Magnetization curves of an Ising model on the body-centred tetragonal lattice, with J₁, J₂ and J₃

The infinite body-centred tetragonal lattice consists of the integer points (x, y, z) with all three coordinates even or all odd, with metric R² = x² + y² + 3z². Each site has a spin σ = ±1, and H = Σ J σᵢσⱼ, counting each pair once, with couplings labelled by symmetry class.

class | R² | example | pairs per site
1 | 4 | (0,0,0) to (2,0,0) | 2
2 | 5 | (0,0,0) to (1,1,1) | 4
3 | 8 | (0,0,0) to (2,2,0) | 2

Bound the least energy per site E₀ at each magnetization M from 0 to 1, for (J₁, J₂, J₃) = (10, 7, 4), (5, 3, 1), (4, 1, 2), (8, 5, 3) and (8, 1, 7).

With spatial averages M = ⟨σ⟩ and C = ⟨σᵢσⱼ⟩, the energy per site is E = 2J₁C₁ + 4J₂C₂ + 2J₃C₃. An inequality that holds in every state of a small cluster can be averaged over all the cluster's symmetry images. That makes it a linear constraint on these moments in any configuration, periodic or not. Below, a, b, c, … are the values on a cluster's sites, in order, and brackets give the classes of their pairs. Coexisting domains of two structures attain the chord between their points (M, E). Kanamori's method proves a chord to be E₀ by writing E minus the chord as a sum of nonnegative terms.

For (10, 7, 4), E = 20C₁ + 28C₂ + 8C₃. A search of periodic cells suggests these structures, with moments (M, C₁, C₂, C₃):
I: σ = −1 only where 3x − y ≡ 0, 2 mod 8 (4-site cell); (0, 0, −1/2, 0); E = −14
II: σ = −1 only where 2x + y ≡ 0, 2 mod 5 (5-site cell); (1/5, −1/5, −1/5, −1/5); E = −56/5
III: σ = −1 only where y ≡ 0 mod 3 (3-site cell); (1/3, 1/3, −1/3, −1/3); E = −16/3
IV: σ = −1 only where 3x − y ≡ 0 mod 8 (4-site cell); (1/2, 0, 0, 1/2); E = 4
V: σ = −1 only where 2x + y ≡ 0 mod 5 (5-site cell); (3/5, 1/5, 1/5, 1/5); E = 56/5
VI: σ = +1 everywhere; (1, 1, 1, 1); E = 56

On the tetrahedron a (0,0,0), b (2,0,0), c (1,−1,1), d (1,1,1) [ab, cd in class 1; ac, ad, bc, bd in 2], ⟨(a+b+c+d−1)²⟩ = 5 − 8M + 4C₁ + 8C₂ ≥ 1, as the sum is odd, so L₁ = 1 − 2M + C₁ + 2C₂ ≥ 0.
On the 5-site cluster a (0,0,0), b (2,0,0), c (0,2,0), d (2,2,0), e (1,1,1) [ab, ac, bd, cd in 1; ae, be, ce, de in 2; ad, bc in 3], ⟨(a+b+c+d+e)²⟩ = 5 + 8C₁ + 8C₂ + 4C₃ ≥ 1, so L₂ = 1 + 2C₁ + 2C₂ + C₃ ≥ 0.
On the sites of L₂, ⟨(a+b+c+d+2e−1)²⟩ = 9 − 12M + 8C₁ + 16C₂ + 4C₃ ≥ 1, so L₃ = 2 − 3M + 2C₁ + 4C₂ + C₃ ≥ 0.
Chord I–II is exact, as E − (14M − 14) = 4L₁ + 6L₂ + 2L₃ ≥ 0.
On the sites of L₂, ⟨(a+b+c+d+e−2)²⟩ = 9 − 20M + 8C₁ + 8C₂ + 4C₃ ≥ 1, so L₄ = 2 − 5M + 2C₁ + 2C₂ + C₃ ≥ 0.
Chord II–III is exact, as E − (44M − 20) = 4L₁ + 2L₃ + 6L₄ ≥ 0.
On (0,0,0), (1,1,1) [in class 2], L₅ = ⟨(1−a)(1−b)⟩ = 1 − 2M + C₂ ≥ 0.
Chord III–IV is exact, as E − (56M − 24) = 4L₁ + 8L₄ + 4L₅ ≥ 0.
On (0,0,0), (2,0,0) [in class 1], L₆ = ⟨(1−a)(1−b)⟩ = 1 − 2M + C₁ ≥ 0.
Chord IV–V is exact, as E − (72M − 32) = 8L₄ + 12L₅ + 4L₆ ≥ 0.
On (0,0,0), (2,2,0) [in class 3], L₇ = ⟨(1−a)(1−b)⟩ = 1 − 2M + C₃ ≥ 0.
Chord V–VI is exact, as E − (112M − 56) = 28L₅ + 20L₆ + 8L₇ ≥ 0.

So in a field, with energy E − hM, M = 0 for 0 < h < 14, M = 1/5 for 14 < h < 44, M = 1/3 for 44 < h < 56, M = 1/2 for 56 < h < 72, M = 3/5 for 72 < h < 112 and M = 1 for h > 112. A linear program at fixed M also bounds E₀, starting from the range that the one-site moment leaves each term alone (Fréchet's inequalities). The table gives its bound at the M of I, II, III, IV and V as larger clusters are admitted, and the worst gap there, relative to the 14 by which I beats a random arrangement with the same M, which has E = 0.

M | 0 | 1/5 | 1/3 | 1/2 | 3/5 | gap
each term alone (Fréchet) | −56 | −168/5 | −56/3 | 0 | 56/5 | 300%
plus L on ≤ 4 sites | −28 | −84/5 | −28/3 | 0 | 56/5 | 100%
plus L on ≤ 5 sites | −14 | −56/5 | −16/3 | 4 | 56/5 | 0

For (5, 3, 1), E = 10C₁ + 12C₂ + 2C₃. The candidates are:
VII: σ = −1 only where x − y ≡ 0 mod 4 (2-site cell); (0, −1, 0, 1); E = −8
VIII: σ = −1 only where x + y + z ≡ 0 mod 3 (3-site cell); (1/3, −1/3, 0, 1/3); E = −8/3
IV: M = 1/2, E = 1
V: M = 3/5, E = 24/5
VI: M = 1, E = 24

On the square a (0,0,0), b (2,0,0), c (0,2,0), d (2,2,0) [ab, ac, bd, cd in 1; ad, bc in 3], ⟨(a+b+c+d−1)²⟩ = 5 − 8M + 8C₁ + 4C₃ ≥ 1, so L₈ = 1 − 2M + 2C₁ + C₃ ≥ 0.
Chord VII–VIII is exact, as E − (16M − 8) = 6L₁ + 2L₈ ≥ 0.
Chord VIII–IV is exact, as E − (22M − 10) = 4L₁ + 2L₄ + 2L₆ ≥ 0.
Chord IV–V is exact, as E − (38M − 18) = 2L₄ + 8L₅ + 6L₆ ≥ 0.
Chord V–VI is exact, as E − (48M − 24) = 12L₅ + 10L₆ + 2L₇ ≥ 0.
So M = 0 for 0 < h < 16, M = 1/3 for 16 < h < 22, M = 1/2 for 22 < h < 38, M = 3/5 for 38 < h < 48 and M = 1 for h > 48. At M = 0 the linear program's bound, with Fréchet's inequalities always kept, drops from −8 to −9 without L₁. No other single L matters there.

For (4, 1, 2), E = 8C₁ + 4C₂ + 4C₃. The candidates are:
VII: M = 0, E = −4
II: M = 1/5, E = −16/5
IX: σ = −1 only at (0,0,0), with periods (1,1,1), (3,−1,−1), (−1,3,−1) (4-site cell); (1/2, 0, 1/4, 0); E = 1
V: M = 3/5, E = 16/5
VI: M = 1, E = 16

Chord VII–II is exact, as E − (4M − 4) = 2L₂ + 2L₈ ≥ 0.
Chord II–IX is exact, as E − (14M − 6) = 2L₄ + 2L₈ ≥ 0.
Chord IX–V is exact, as E − (22M − 10) = 2L₄ + 4L₆ + 2L₇ ≥ 0.
Chord V–VI is exact, as E − (32M − 16) = 4L₅ + 8L₆ + 4L₇ ≥ 0.
So M = 0 for 0 < h < 4, M = 1/5 for 4 < h < 14, M = 1/2 for 14 < h < 22, M = 3/5 for 22 < h < 32 and M = 1 for h > 32. At M = 0 the linear program's bound drops from −4 to −5 without L₂ and −8 without L₈. No other single L matters there.

For (8, 5, 3), E = 16C₁ + 20C₂ + 6C₃. The candidates are:
VII: M = 0, E = −10
II: M = 1/5, E = −42/5
IV: M = 1/2, E = 3
V: M = 3/5, E = 42/5
VI: M = 1, E = 42

Chord VII–II is exact, as E − (8M − 10) = 4L₁ + 6L₂ ≥ 0.
Chord II–IV is exact, as E − (38M − 16) = 4L₁ + 6L₄ ≥ 0.
Chord IV–V is exact, as E − (54M − 24) = 6L₄ + 8L₅ + 4L₆ ≥ 0.
Chord V–VI is exact, as E − (84M − 42) = 20L₅ + 16L₆ + 6L₇ ≥ 0.
So M = 0 for 0 < h < 8, M = 1/5 for 8 < h < 38, M = 1/2 for 38 < h < 54, M = 3/5 for 54 < h < 84 and M = 1 for h > 84. At M = 1/5 the linear program's bound drops from −42/5 to −10 without L₁. No other single L matters there.

For (8, 1, 7), E = 16C₁ + 4C₂ + 14C₃. The candidates are:
X: σ = −1 only where x − z ≡ 0 mod 4 (2-site cell); (0, 0, 0, −1); E = −14
XI: σ = −1 only at (0,0,0), (1,3,1), (0,0,2), (0,4,2), (1,−1,3), (1,3,3), with periods (4,0,0), (2,0,2), (1,7,1) (14-site cell); (1/7, 0, −1/7, −5/7); E = −74/7
XII: σ = −1 only where 3x + 2y + 3z ≡ 0, 4 mod 12 (6-site cell); (1/3, 0, 0, −1/3); E = −14/3
IX: M = 1/2, E = 1
V: M = 3/5, E = 34/5
VI: M = 1, E = 34

Chord X–XI is exact, as E − (24M − 14) = 2L₂ + 6L₇ + 6L₈ ≥ 0.
On a (−2,−2,0), b (0,−2,0), c (2,−2,0), d (−2,0,0), e (0,0,0), f (2,0,0), g (−2,2,0), k (0,2,0), l (2,2,0), m (−1,−1,1), o (1,−1,1), p (−1,1,1), r (1,1,1), add these lines, whose means follow the arrows:
  −2(a + c + g + l) − 3(b + d + f + k + m + o + p + r) − 6e → −38M
  ab + ad + bc + be + cf + de + dg + ef + ek + fl + gk + kl + mo + mp + or + pr → 16C₁
  am + bm + bo + co + dm + dp + em + eo + ep + er + fo + fr + gp + kp + kr + lr → 16C₂
  ae + bd + bf + ce + dk + eg + el + fk + mr + op → 10C₃
Over 2¹³ states the least sum is −16, so L₉ = 8 − 19M + 8C₁ + 8C₂ + 5C₃ ≥ 0.
On a cluster of 16 sites, optimized weights (not listed), checked on all 2¹⁶ states, give L₁₀ = 33 − 66M + 25C₁ + 29C₂ + 27C₃ ≥ 0.
Chord XI–XII is not proved: E − (31M − 833/55) = (259/55)L₇ + (338/55)L₈ + (13/55)L₉ + (4/55)L₁₀ ≥ 0 falls 8/55 short, at moments (13/55, 0, −6/55, −29/55) for which no structure was found.
Chord XII–IX is exact, as E − (34M − 16) = 2L₄ + 6L₇ + 6L₈ ≥ 0.
Chord IX–V is exact, as E − (58M − 28) = 2L₄ + 12L₆ + 12L₇ ≥ 0.
Chord V–VI is exact, as E − (68M − 34) = 4L₅ + 16L₆ + 14L₇ ≥ 0.
So M = 0 for 0 < h < 24, M = 1/2 for 34 < h < 58, M = 3/5 for 58 < h < 68 and M = 1 for h > 68. This leaves out the structures next to an unproved chord. At M = 0 the linear program's bound drops from −14 to −430/29 without L₂ and −26 without L₈. No other single L matters there.

The searches whose results were kept took 2 s.